Comparing nine minima of two electrons on six charges 1/2

Two electrons move in the continuum around fixed charges 1/2, 1/2, 1/2, 1/2, 1/2 and 1/2. In atomic units Ĥ has their kinetic energy and all Coulomb energies, including C/R among the centres. E(R) is the lowest level of the symmetry named:
(a) X(1), X(2), X(3), X(4), X(5) and X(6) lie on a line in that order, with spacing R: ¹Σg⁺ (totally symmetric) of D∞h
(b) X(1) and X(2) are the poles of a regular octahedron with every edge R, and X(3), X(4), X(5) and X(6) go round its equator: ¹A₁g of Oh
(c) X(2), X(3), X(4), X(5) and X(6) go round a regular pentagon, at a distance R from X(1) at its centre: ¹A₁′ of D5h
(d) X(1) is the apex of a pentagonal pyramid with every edge R, and X(2), X(3), X(4), X(5) and X(6) go round its base: ¹A₁ of C5v
(e) X(1), X(2), X(3), X(4), X(5) and X(6) go round a regular hexagon of side R: ¹A₁g of D6h
(f) X(2) and X(3) are the poles of a trigonal bipyramid and X(4), X(5) and X(6) its equator, all at a distance R from X(1) at its centre: ¹A₁′ of D3h
(g) A right triangular prism with every edge R has X(1), X(2) and X(3) at its base, and X(4), X(5) and X(6) above them in that order: ¹A₁′ of D3h
(h) X(1), X(2) and X(3) are one row of a square grid of spacing R, and X(4), X(5) and X(6) lie beside them in that order: ¹Ag of D2h
(i) X(1), X(2) and X(3) form an equilateral triangle of side 2R, and X(4), X(5) and X(6) are the midpoints of the sides opposite them, in that order: ¹A₁′ of D3h
How do their minima over R compare?

Bounds are rounded outwards (lower ones down, upper ones up). Differences between minima and their percentages come from the printed bounds.

At sizes chosen from an uncertified scan of each curve, correlated Gaussians give upper bounds. Lower bounds come from Bazley's projection of the repulsion, or from Temple's inequality weighted by the inverse kinetic energy, with Bazley's bound on the next level of the same symmetry. Near each minimum:

curve | C | enclosures of E at sizes R
(a) | 5·(1/4)/1 + 4·(1/4)/2 + 3·(1/4)/3 + 2·(1/4)/4 + (1/4)/5 = 2.175 | [−0.4612660, −0.4612550] at 2.285, [−0.4612882, −0.4612766] at 2.31, [−0.4612671, −0.4612557] at 2.335
(b) | 12·(1/4)/1 + 3·(1/4)/1.414 ≈ 3.530 | [−0.58443552, −0.58443358] at 2.329, [−0.58443895, −0.58443694] at 2.34, [−0.58443517, −0.58443311] at 2.345
(c) | 5·(1/4)/1 + 5·(1/4)/1.176 + 5·(1/4)/1.902 ≈ 2.970 | [−0.55922294, −0.55921952] at 2.11, [−0.55922880, −0.55922563] at 2.12, [−0.55922323, −0.55922004] at 2.128
(d) | 10·(1/4)/1 + 5·(1/4)/1.618 ≈ 3.273 | [−0.56337289, −0.56336837] at 2.255, [−0.56337861, −0.56337462] at 2.27, [−0.56337217, −0.56336735] at 2.277
(e) | 6·(1/4)/1 + 6·(1/4)/1.732 + 3·(1/4)/2 ≈ 2.741 | [−0.51307708, −0.51307599] at 2.047, [−0.51307994, −0.51307853] at 2.05, [−0.51307719, −0.51307589] at 2.063
(f) | 5·(1/4)/1 + 6·(1/4)/1.414 + 3·(1/4)/1.732 + (1/4)/2 ≈ 2.869 | [−0.5800219, −0.5800086] at 1.968, [−0.5800416, −0.5800298] at 1.98, [−0.5800218, −0.5800085] at 2
(g) | 9·(1/4)/1 + 6·(1/4)/1.414 ≈ 3.311 | [−0.57307567, −0.57307391] at 2.218, [−0.57307839, −0.57307676] at 2.23, [−0.57307463, −0.57307318] at 2.234
(h) | 7·(1/4)/1 + 4·(1/4)/1.414 + 2·(1/4)/2 + 2·(1/4)/2.236 ≈ 2.931 | [−0.53785397, −0.53785016] at 2.15, [−0.53785825, −0.53785534] at 2.16, [−0.53785330, −0.53784999] at 2.168
(i) | 9·(1/4)/1 + 3·(1/4)/1.732 + 3·(1/4)/2 ≈ 3.058 | [−0.55114562, −0.55113682] at 2.214, [−0.55116387, −0.55115390] at 2.23, [−0.55114591, −0.55113679] at 2.247

Scaling lengths by R turns R²Ĥ into a kinetic energy plus R times a fixed potential, so R²E is concave and lies above its chords. The chords through those sizes bound the minimum, and chords through further ones, which are not listed, show that E is higher in the rest of the range given. Where that range is open at one end or both, bounds without the electrons' repulsion cover what remains.

curve | sizes solved | range | R at the minimum | minimum | above (b)
(a) | 12 | all R | 2.285 to 2.335 | [−0.461294, −0.4612766] | [0.12314294, 0.1231642] (±0.0086%)
(b) | 11 | all R | 2.329 to 2.345 | [−0.5844408, −0.58443694] | —
(c) | 12 | all R | 2.11 to 2.128 | [−0.5592297, −0.55922563] | [0.02520724, 0.02521517] (±0.016%)
(d) | 11 | all R | 2.255 to 2.277 | [−0.5633823, −0.56337462] | [0.02105464, 0.02106618] (±0.027%)
(e) | 13 | all R | 2.047 to 2.063 | [−0.5130838, −0.51307853] | [0.07135314, 0.07136227] (±0.0064%)
(f) | 11 | all R | 1.968 to 2 | [−0.580048, −0.5800298] | [0.00438894, 0.0044110] (±0.25%)
(g) | 11 | all R | 2.218 to 2.234 | [−0.5730814, −0.57307676] | [0.01135554, 0.01136404] (±0.037%)
(h) | 13 | all R | 2.15 to 2.168 | [−0.5378595, −0.53785534] | [0.04657744, 0.04658546] (±0.0086%)
(i) | 11 | all R | 2.214 to 2.247 | [−0.5511654, −0.55115390] | [0.03327154, 0.03328690] (±0.023%)

The minima are ordered (b) < (f) < (g) < (d) < (c) < (i) < (h) < (e) < (a). At R = 2.34, (b) is at least 0.00438894 below each of the others anywhere in its range. Nothing is proved about other shapes.